A two-dimensional donor in a disc with a magnetic field and a Robin wall: local-energy bounds

In effective atomic units, H = ½(−i∇ + A)² − 1/r acts in the 2D continuum region r < 2, with ∂ψ/∂r = −0.25ψ at r = 2. The vector potential A_φ = 0.25r describes a uniform field B = 0.5. States go as e^(imφ). Bound E, the lowest level with m = 0, from both sides. Levels are counted within that sector.

Bounds are rounded outwards (lower ones down, upper ones up). Gaps come from the printed numbers.

Here ½(m/r + A_φ)² = 0.03125r².

Put r = 2x and write the radial function as f(x). On 0 < x < 1,
  Hf = [−x f″ − f′ − (4 − x³)f]/(8x).
The boundary condition is f′(1) = −½f(1). If f > 0 inside, E lies between the extremes of the local energy e = Hf/f (Barta). For e to stay finite, f needs f′(0) = −4f(0) (the cusp).

For f = a₀ + a₁x + a₂x² that means 4a₀ + a₁ = 0 and a₀ + 3a₁ + 5a₂ = 0, so f = 5 − 20x + 11x². It has a zero between 0 and 1/2, since f(1/2) = −9/4, and gives no bound.

Degree 7 allows:
  f = 58 − 232x + 460x² − 587x³ + 517x⁴ − 305x⁵ + 108x⁶ − 17x⁷,
  f′ = −232 + 920x − 1761x² + 2068x³ − 1525x⁴ + 648x⁵ − 119x⁶,
  f″ = 920 − 3522x + 6204x² − 6100x³ + 3240x⁴ − 714x⁵,
  8x·Hf = −912x + 3443x² − 5866x³ + 5325x⁴ − 2208x⁵ − 186x⁶ + 585x⁷ − 305x⁸ + 108x⁹ − 17x¹⁰,
  e = (−912 + 3443x − 5866x² + 5325x³ − 2208x⁴ − 186x⁵ + 585x⁶ − 305x⁷ + 108x⁸ − 17x⁹)/(464 − 1856x + 3680x² − 4696x³ + 4136x⁴ − 2440x⁵ + 864x⁶ − 136x⁷).
Expand both polynomials in x^j(1 − x)^(9 − j):
j | numerator | denominator | ratio
0 | −912 | 464 | −1.9655
1 | −4765 | 2320 | −2.0539
2 | −11154 | 5536 | −2.0148
3 | −15941 | 8072 | −1.9749
4 | −15548 | 7768 | −2.0015
5 | −10563 | 5144 | −2.0535
6 | −4849 | 2384 | −2.0340
7 | −1485 | 752 | −1.9747
8 | −307 | 152 | −2.0197
9 | −33 | 16 | −2.0625
The denominators are positive, so f has no other zero and e is a weighted mean of the ratios. Rows 9 and 0 prove −2.0625 ≤ E ≤ −1.9655.

Degree 8 does better:
  f = 114 − 456x + 912x² − 1204x³ + 1160x⁴ − 826x⁵ + 415x⁶ − 130x⁷ + 19x⁸,
  f′ = −456 + 1824x − 3612x² + 4640x³ − 4130x⁴ + 2490x⁵ − 910x⁶ + 152x⁷,
  f″ = 1824 − 7224x + 13920x² − 16520x³ + 12450x⁴ − 5460x⁵ + 1064x⁶,
  8x·Hf = −1824x + 7188x² − 13630x³ + 15554x⁴ − 10724x⁵ + 3506x⁶ + 464x⁷ − 902x⁸ + 415x⁹ − 130x¹⁰ + 19x¹¹,
  e = (−1824 + 7188x − 13630x² + 15554x³ − 10724x⁴ + 3506x⁵ + 464x⁶ − 902x⁷ + 415x⁸ − 130x⁹ + 19x¹⁰)/(912 − 3648x + 7296x² − 9632x³ + 9280x⁴ − 6608x⁵ + 3320x⁶ − 1040x⁷ + 152x⁸).
Expand both polynomials in x^j(1 − x)^(10 − j):
j | numerator | denominator | ratio
0 | −1824 | 912 | −2.0000
1 | −11052 | 5472 | −2.0197
2 | −31018 | 15504 | −2.0006
3 | −53598 | 26848 | −1.9963
4 | −62734 | 31232 | −2.0086
5 | −51444 | 25552 | −2.0133
6 | −29928 | 14952 | −2.0016
7 | −12444 | 6224 | −1.9994
8 | −3625 | 1800 | −2.0139
9 | −674 | 336 | −2.0060
10 | −64 | 32 | −2.0000
Rows 1 and 3, rounded outwards, prove −2.0198 ≤ E ≤ −1.9963. Subdivision sharpens that to −2.0076 ≤ E ≤ −1.9999, with e least near x = 0.15.

The next level in the sector is Δ ≈ 2.13 higher. Polynomials fitted to flatten e about a numerical solution's energy, checked exactly, give:
degree | lower | upper | gap/Δ | seconds
4 | −2.9 | −1.0 | 0.89 | 0.008
6 | −2.036 | −1.959 | 0.036 | 0.01
8 | −2.0069 | −2.0051 | 8.5e-4 | 0.01
10 | −2.006054 | −2.006025 | 1.4e-5 | 0.02
13 | −2.006039423 | −2.006039394 | 1.4e-8 | 0.03

At E ≈ −2.006 the eigenfunction's series begins 1 − 4x + 8.01x² − 10.7x³ + 10.8x⁴ − 8.75x⁵, and f/114 begins 1 − 4x + 8x² − 10.6x³ + 10.2x⁴ − 7.25x⁵. The printed f of degree 8 has ⟨r⟩ ≈ 0.5154, against 0.5153 for the eigenfunction (both uncertified). Its bounds are 0.0036 Δ apart, while its mean energy is only 4.5e-8 Δ above E (from unrounded values).

Local-energy bounds on the lowest level at five values of m:
m | lower | upper
1 | 0.1368 | 0.1369
0 | −2.0061 | −2.0060
−1 | −0.3632 | −0.3631
−2 | 0.2826 | 0.2827
−3 | 1.1549 | 1.1550
So E lies below every level of m = 1, −1, −2 and −3.